Barta's bound for the XXZ model on an 18-site fragment of the honeycomb lattice

For 18 spins 1/2, H = Σ (SᵢˣSⱼˣ + SᵢʸSⱼʸ + 2 SᵢᶻSⱼᶻ) over 20 bonds: 1–2, 1–3, 2–4, 3–5, 4–6, 5–6, 5–8, 6–9, 7–8, 8–11, 9–10, 9–12, 11–12, 11–14, 12–15, 13–14, 14–17, 15–16, 15–18, 17–18. Bound the lowest energy E with total Sᶻ = 0, and the step from E to the lowest energy with Sᶻ = 1.

Bounds are rounded outwards (lower ones down, upper ones up) unless marked “about”, and the stars' minima are rounded down. Errors and the step's range come from the printed bounds.

Rotating the sublattice {1,4,5,7,9,11,13,15,17} by π about z (Marshall) makes every exchange element −1/2, so E ≥ min Hψ/ψ for any ψ > 0 on the 48,620 configurations with 9 spins down. If a counts antiparallel bonds, ψ = 1 has Hψ/ψ = 10 − 1.5a. As a is at most 20 and averages 20×2×9×9/(18×17) = 180/17, −20 ≤ E ≤ −5.882.

Take ψ = tᵃ with t = 1.52. Exchanging an antiparallel bond's spins adds −½t^(the change in a) to the diagonal energy. The worst configuration at each a:
a | configurations | down spins of the worst | Hψ/ψ
20 | 2 | {1,4,5,7,9,11,13,15,17} | −10 − ½(8t⁻² + 4t⁻³ + 8t⁻⁴) ≥ −13.051
18 | 40 | {2,3,6,8,10,12,14,16,17} | −8 − ½(t² + 2 + 7t⁻² + 2t⁻³ + 6t⁻⁴) ≥ −12.517
17 | 60 | {1,3,4,7,9,11,13,15,17} | −7 − ½(t³ + 2 + t⁻¹ + 7t⁻² + 2t⁻³ + 4t⁻⁴) ≥ −12.260
16 | 468 | {1,4,5,7,9,12,13,15,17} | −6 − ½(t⁴ + 4 + 2t⁻¹ + 6t⁻² + 2t⁻³ + t⁻⁴) ≥ −13.004
15 | 1004 | {2,3,4,8,10,12,13,15,17} | −5 − ½(t³ + 6 + 3t⁻¹ + 5t⁻²) ≥ −11.825
14 | 2816 | {2,3,6,7,9,12,13,15,17} | −4 − ½(t⁴ + 2t² + 3 + 4t⁻¹ + 4t⁻²) ≥ −12.661
13 | 5012 | {1,3,4,7,9,12,13,15,17} | −3 − ½(t⁴ + t³ + t² + 5 + 3t⁻¹ + 2t⁻²) ≥ −12.500
12 | 7000 | {1,4,6,7,9,12,13,15,17} | −2 − ½(2t⁴ + 2t² + 4 + 2t⁻¹ + 2t⁻²) ≥ −12.740
11 | 8612 | {2,3,4,8,10,11,14,16,17} | −1 − ½(t⁴ + t³ + 4t² + 3 + t⁻¹ + t⁻²) ≥ −12.092
10 | 8452 | {2,3,5,8,10,11,14,16,17} | −½(2t⁴ + 5t² + 2 + t⁻²) ≥ −12.331
9 | 6804 | {1,2,4,8,10,11,14,16,17} | 1 − ½(t⁴ + t³ + 6t² + 1) ≥ −10.857
8 | 4644 | {2,4,5,6,8,11,14,16,17} | 2 − ½(2t⁴ + t³ + 5t²) ≥ −10.870
7 | 2412 | {1,2,3,9,10,11,12,14,17} | 3 − ½(3t⁴ + t³ + 3t²) ≥ −10.229
6 | 968 | {1,2,3,9…14} | 4 − ½(3t⁴ + 2t³ + t²) ≥ −8.674
5 | 276 | {2,4,6,9…14} | 5 − ½(3t⁴ + t³ + t²) ≥ −5.919
4 | 30 | {1…6,13,14,17} | 6 − ½(3t⁴ + t²) ≥ −3.163
3 | 20 | {1…8,13} | 7 − ½(2t⁴ + t²) ≥ 0.506
So E ≥ −13.051. Raising t worsens the row a = 16, and lowering it a = 20. Numerically, those values of a hold 14% and 47% of the true state's weight.

For comparison, a star of d bonds with Sᶻ = m has its lowest level at −Δ/4 − ½√((d+1)²/4 + (Δ² − 1)m²) if |m| ≤ (d − 1)/2, where Δ = 2 is the zz coupling. Its polarized states, at Δd/4, lie higher. H is the sum of the stars of 1, 2 and 3 bonds around {1,4,5,7,9,11,13,15,17}, with the minima −0.5 − 2/4, −0.5 − ½√(1.5² + 3×0.5²) and −0.5 − ½√(2² + 3×1²), so E ≥ −2×1 − 3×1.367 − 4×1.823 = −13.393.

The eigenvector certifies −11.77078 ≤ E ≤ −11.77077. Barta's and Rayleigh's bounds, each optimized, with parameters counted after symmetry and errors relative to that upper end:
  tᵃ (1 parameter): −13.024 (11%) and −10.967 (6.8%)
  a factor per bond (12 parameters, 0.2 s): −12.558 (6.7%) and −11.224 (4.6%)
  + pairs at distance 2 (27 parameters, 0.9 s): −12.315 (4.6%) and −11.339 (3.7%)
  + all pairs (72 parameters, 8 s): −11.984 (1.8%) and −11.692 (0.67%)
Rayleigh's best t is about 2.301, and at its unrounded value Barta's bound is about −53.1.

With 8 spins down, such functions give [−11.331, −10.84]. So by them alone the step lies between −11.331 + 11.692 = 0.361 and −10.84 + 11.984 = 1.144. That sector's eigenvector certifies [−10.93073, −10.93072], and the two eigenvectors narrow the difference to [0.84004, 0.84006].